A two-dimensional donor in a disc with a magnetic field: Temple and Lehmann bounds

In effective atomic units, H = ½(−i∇ + A)² − 2/r acts in the 2D continuum region r < 4, with ψ = 0 at r = 4. The vector potential A_φ = 0.05r describes a uniform field B = 0.1. States go as e^(imφ). Enclose E, the lowest level with m = 1. Levels are counted within that sector.

Bounds, including intermediate ones, are rounded outwards (lower ones down, upper ones up). Gaps and percentages come from the printed numbers.

If E < ρ ≤ E₂, the second level, then (H − E)(H − ρ) ≥ 0. That gives Temple's E ≥ ⟨H⟩ − variance/(ρ − ⟨H⟩) whenever ⟨H⟩ < ρ. Here ½(m/r + A_φ)² = 0.5/r² + 0.05 + 0.00125r². The terms 0.05 + 0.00125r² are at least 0.05. Removing the wall at r = 4 lowers every level, to the Coulomb level n = 1 + 3/2 = 5/2, so E₂ ≥ −2²/(2·2.5²) + 0.05 = −0.2700. A share 0.76 of the kinetic energy holds −2/r above its level n = 3/2, −(8/9)/0.76. The other 0.24 sees the empty cavity, whose second level exceeds 1.538, so E₂ ≥ 0.24·1.538 − (8/9)/0.76 + 0.05 ≥ −0.7505. The tangent 2/r ≤ (15/32)/r² + 32/15 turns the empty cavity's Bessel order 1 into 1/4. That function's second positive zero exceeds 5.906, so E₂ ≥ 5.906²/32 − 32/15 + 0.05 ≥ −0.9934. Rounding down, take ρ = −0.3.

Put r = 4x and write the radial function as r f(x). On 0 < x < 1,
  Hf = [−25x f″ − 75f′ − (400 − 40x − 16x³)f]/(800x).
The measure is x³ dx, and f needs f(1) = 0. The first four basis functions are
  f₁ = 1 − x,  Hf₁ = −(13/32)/x + 11/20 − (1/20)x + (1/50)x² − (1/50)x³
  f₂ = x − x²,  Hf₂ = −(3/32)/x − 1/4 + (11/20)x − (1/20)x² + (1/50)x³ − (1/50)x⁴
  f₃ = x² − x³,  Hf₃ = −1/4 − (1/32)x + (11/20)x² − (1/20)x³ + (1/50)x⁴ − (1/50)x⁵
  f₄ = x³ − x⁴,  Hf₄ = −(15/32)x + (1/4)x² + (11/20)x³ − (1/20)x⁴ + (1/50)x⁵ − (1/50)x⁶
i, j | ⟨fᵢ, fⱼ⟩ | ⟨fᵢ, Hfⱼ⟩ | ⟨Hfᵢ, Hfⱼ⟩
1, 1 | 1/60 | −177/22400 | 3510523/403200000
1, 2 | 1/105 | −89/28800 | 1032979/211200000
2, 2 | 1/168 | −769/1008000 | 267031/70400000
1, 3 | 1/168 | −647/504000 | 3503309/985600000
2, 3 | 1/252 | 499/5544000 | ≈0.00365508324
3, 3 | 1/360 | 637/1056000 | ≈0.00411459227
1, 4 | 1/252 | −2801/5544000 | ≈0.00306480546
2, 4 | 1/360 | 257/616000 | ≈0.00375537228
3, 4 | 1/495 | 5007/6406400 | ≈0.00456149963
4, 4 | 1/660 | 52289/57657600 | ≈0.00525612587

Alone, f₁ has ⟨H⟩ = −531/1120 ≈ −0.474 and variance 0.2976. Subtracting 0.2976/0.174 ≈ 1.71 gives E ≥ −2.19.
The 2×2 secular equation 432000ε² + 45060ε − 178907 = 0 has roots −0.69779 and 0.59350 (rounded up), so E ≤ −0.69779. Lehmann's vector, which maximizes the Temple bound, is near
  f = 3f₁ − 2f₂ = 3 − 5x + 2x²,
  Hf = −(33/32)/x + 43/20 − (5/4)x + (4/25)x² − (1/10)x³ + (1/25)x⁴,
with ⟨H⟩ = −37381/60000 ≈ −0.623 and variance 0.1972. Subtracting 0.1972/0.323 ≈ 0.611 gives E ≥ −1.234.
The 3×3 secular equation ε³ − 1.98432ε² − 1.61752ε + 0.474262 ≈ 0 has roots −0.79604, 0.23397 and 2.5464 (rounded up), so E ≤ −0.79604. Lehmann's vector is near
  f = 6f₁ − 11f₂ + 6f₃ = 6 − 17x + 17x² − 6x³,
  Hf = −(45/32)/x + 91/20 − (523/80)x + (397/100)x² − (16/25)x³ + (17/50)x⁴ − (3/25)x⁵,
with ⟨H⟩ ≈ −0.7582 and variance 0.13783. Subtracting 0.13783/0.4582 ≈ 0.301 gives E ≥ −1.060.
The 4×4 secular equation ε⁴ − 6.88548ε³ + 5.32470ε² + 7.46923ε − 1.71138 ≈ 0 has roots −0.82041, 0.20659, 1.7591 and 5.7403 (rounded up), so E ≤ −0.82041. Lehmann's vector is near
  f = 14f₁ − 43f₂ + 50f₃ − 20f₄ = 14 − 57x + 93x² − 70x³ + 20x⁴,
  Hf = −(53/32)/x + 119/20 − (1323/80)x + (2493/100)x² − (366/25)x³ + (143/50)x⁴ − (7/5)x⁵ + (2/5)x⁶,
with ⟨H⟩ ≈ −0.81087 and variance 0.04529. Subtracting 0.04529/0.5109 ≈ 0.08865 gives E ≥ −0.8996.

More polynomials close the gap, which is given relative to Δ = E₂ − E ≈ 1.03:
functions | Ritz upper | Temple with Ritz's vector | Lehmann lower | gap/Δ | seconds
1 | −0.4 | −2.2 | −2.2 | 1.7 | 0.001
2 | −0.69 | −1.51 | −1.22 | 0.51 | 0.002
3 | −0.79 | −1.17 | −1.05 | 0.25 | 0.003
4 | −0.820 | −0.916 | −0.894 | 0.072 | 0.005
6 | −0.82393 | −0.82493 | −0.82453 | 5.8e-4 | 0.006
8 | −0.8239508 | −0.8239530 | −0.8239519 | 1.1e-6 | 0.01
11 | −0.823950861159 | −0.823950861189 | −0.823950861171 | 1.2e-11 | 0.02

The lower bound that each floor gives, with four functions (the last is min Hψ/ψ for a polynomial with one node):
floor | ρ | Lehmann
free atom | −0.27 | −0.8891
shared kinetic energy | −0.7505 | −1.3764
inverse-square tangent | −0.9934 | no bound
local energy | 0.2 | −0.8435
At ρ = −0.3, raising the lower bound from −0.894 to −0.823950861171 closes 95% of the 4-function gap.

The sector's lowest level of H + g/r is concave in g, with slope ⟨1/r⟩. Local-energy bounds put it above −0.7334 at g = 0.1, above −0.9182 at g = −0.1 and below −0.8239 at g = 0. The two chords give 0.905 ≤ ⟨1/r⟩ ≤ 0.943.